A random-field ferromagnet on the square tube, repeating every 20 sites

The infinite square tube consists of the integer points (x, y, z) with y and z each 0 or 1, with metric R² = x² + y² + z². Spins σ = ±1 have H = −Σ J σσ′ − Σ η σ, with bonds on the pairs at R² = 1. The couplings have period (5,0,0). A cell's sites are a (0,0,0), b (1,0,0), c (2,0,0), d (3,0,0), e (4,0,0), f (0,1,0), g (1,1,0), h (2,1,0), i (3,1,0), j (4,1,0), k (0,0,1), l (1,0,1), m (2,0,1), n (3,0,1), o (4,0,1), p (0,1,1), q (1,1,1), r (2,1,1), s (3,1,1), t (4,1,1). Two letters name a bond, which may cross into the next cell. Unless listed, J = 1 and η = 0.

Sample 1: η = 1 on m; η = −2 on f, l; η = 3 on p.
Sample 2: η = −1 on c, k; η = 1 on g; η = −3 on a, l; η = 3 on b, f, j, p; η = −4 on n; η = 4 on q, t.
Sample 3: η = −1 on h, j, r; η = 1 on g, m, p; η = −2 on d; η = −3 on s; η = 3 on o, q; η = −4 on b; η = 4 on k.
Sample 4: η = −1 on s; η = 1 on c, h, q; η = −2 on a; η = 2 on j; η = −3 on i, r; η = 3 on p; η = −4 on g, o; η = 4 on l.

Bound each sample's ground-state energy per cell, E₀, over all configurations of the infinite lattice.

Per cell, E = −S + 2W, where S is the sum of the strengths |J| and |η|, and W is that sum over the broken (positive) terms. A path of bonds between opposite fields, written [a…b], must break a bond or an end's field. If such paths are weighted so that those through each term add to at most its strength, their total weight is at most W. Those tried here repeat no letter and have at most 6 terms.

Sample 1 has S = 48. Its shortest candidates have 3 terms ([fp], [lm]), and the best weights give W ≥ 2. Breaking fp, lm in every cell would pay for these, but gives [lqp] no break. Allowing up to 4, 5 terms (4, 9 candidates) gives 3, 4.
The certificate puts weight 1 on [fp], [lm], [lkp], [fgqp]. So E₀ ≥ −48 + 2·4 = −40.
Setting σ = +1 on the whole cell breaks f, l (a single letter is a field), so W = 4 and E₀ = −40. The shortest paths proved 50% of W.

Sample 2 has S = 73. Its shortest candidates have 3 terms ([ab], [af], [bc], [bl], [kp], [lq]), and the best weights give W ≥ 6. Breaking ab, af, bc, bl, kp, lq in every cell would pay for these, but gives [aej] no break. Allowing up to 4, 5 terms (28, 104 candidates) gives 9, 12.
The certificate puts weight 1 on [af], [ab], [bl], [kp], [lq], [aej], [chg], [nst], [not], [bcml], [jidn], [nmrq]. So E₀ ≥ −73 + 2·12 = −49.
Setting σ = +1 on the whole cell breaks a, c, k, l, n, so W = 12 and E₀ = −49. The shortest paths proved 50% of W. A ground state can break terms with spare strength only at zero density, and here these are ak, bg, cd, de, eo, fg, fj, fp, gq, hi, hr, is, jt, kl, ko, pq, pt, rs, f, j, p, q, t.

Sample 3 has S = 65. Its shortest candidates have 3 terms ([bg], [gh], [mr], [qr]), and the best weights give W ≥ 2. Breaking g, r in every cell would pay for these, but gives [blq] no break. Allowing up to 4, 5, 6 terms (32, 85, 315 candidates) gives 10, 11, 12.
The certificate puts weight 1 on [bg], [qr], [blq], [bak], [dnm], [deo], [hgq], [ots], [ons], [jfpk], [bcmlk], [ptjis]. So E₀ ≥ −65 + 2·12 = −41.
Setting σ = +1 on the whole cell breaks b, d, h, j, r, s, so W = 12 and E₀ = −41. The shortest paths proved 17% of W. Strength is spare on ae, af, cd, ch, di, ej, fg, hi, hr, ko, mr, pq, rs, k.

Sample 4 has S = 69. Its shortest candidates have 3 terms ([gh], [gq], [hi], [hr], [ij], [qr]), and the best weights give W ≥ 3. Breaking ij, h, q in every cell would pay for these, but gives [akp] no break. Allowing up to 4 terms (38 candidates) gives 12.
The certificate puts weight 1 on [gq], [hi], [ij], [akl], [abl], [cdi], [gfp], [jeo], [lqr], [lmr], [otp], [okp]. So E₀ ≥ −69 + 2·12 = −45.
Setting σ = +1 only on l breaks bl, kl, lm, lq, c, h, j, p, q, so W = 12 and E₀ = −45. The shortest paths proved 25% of W. Strength is spare on ae, af, bc, bg, ch, cm, de, dn, fj, gh, hr, is, jt, mn, no, ns, pq, rs, st, g, o, r, s.

All this took 0.3 s, with the cell's paths already listed.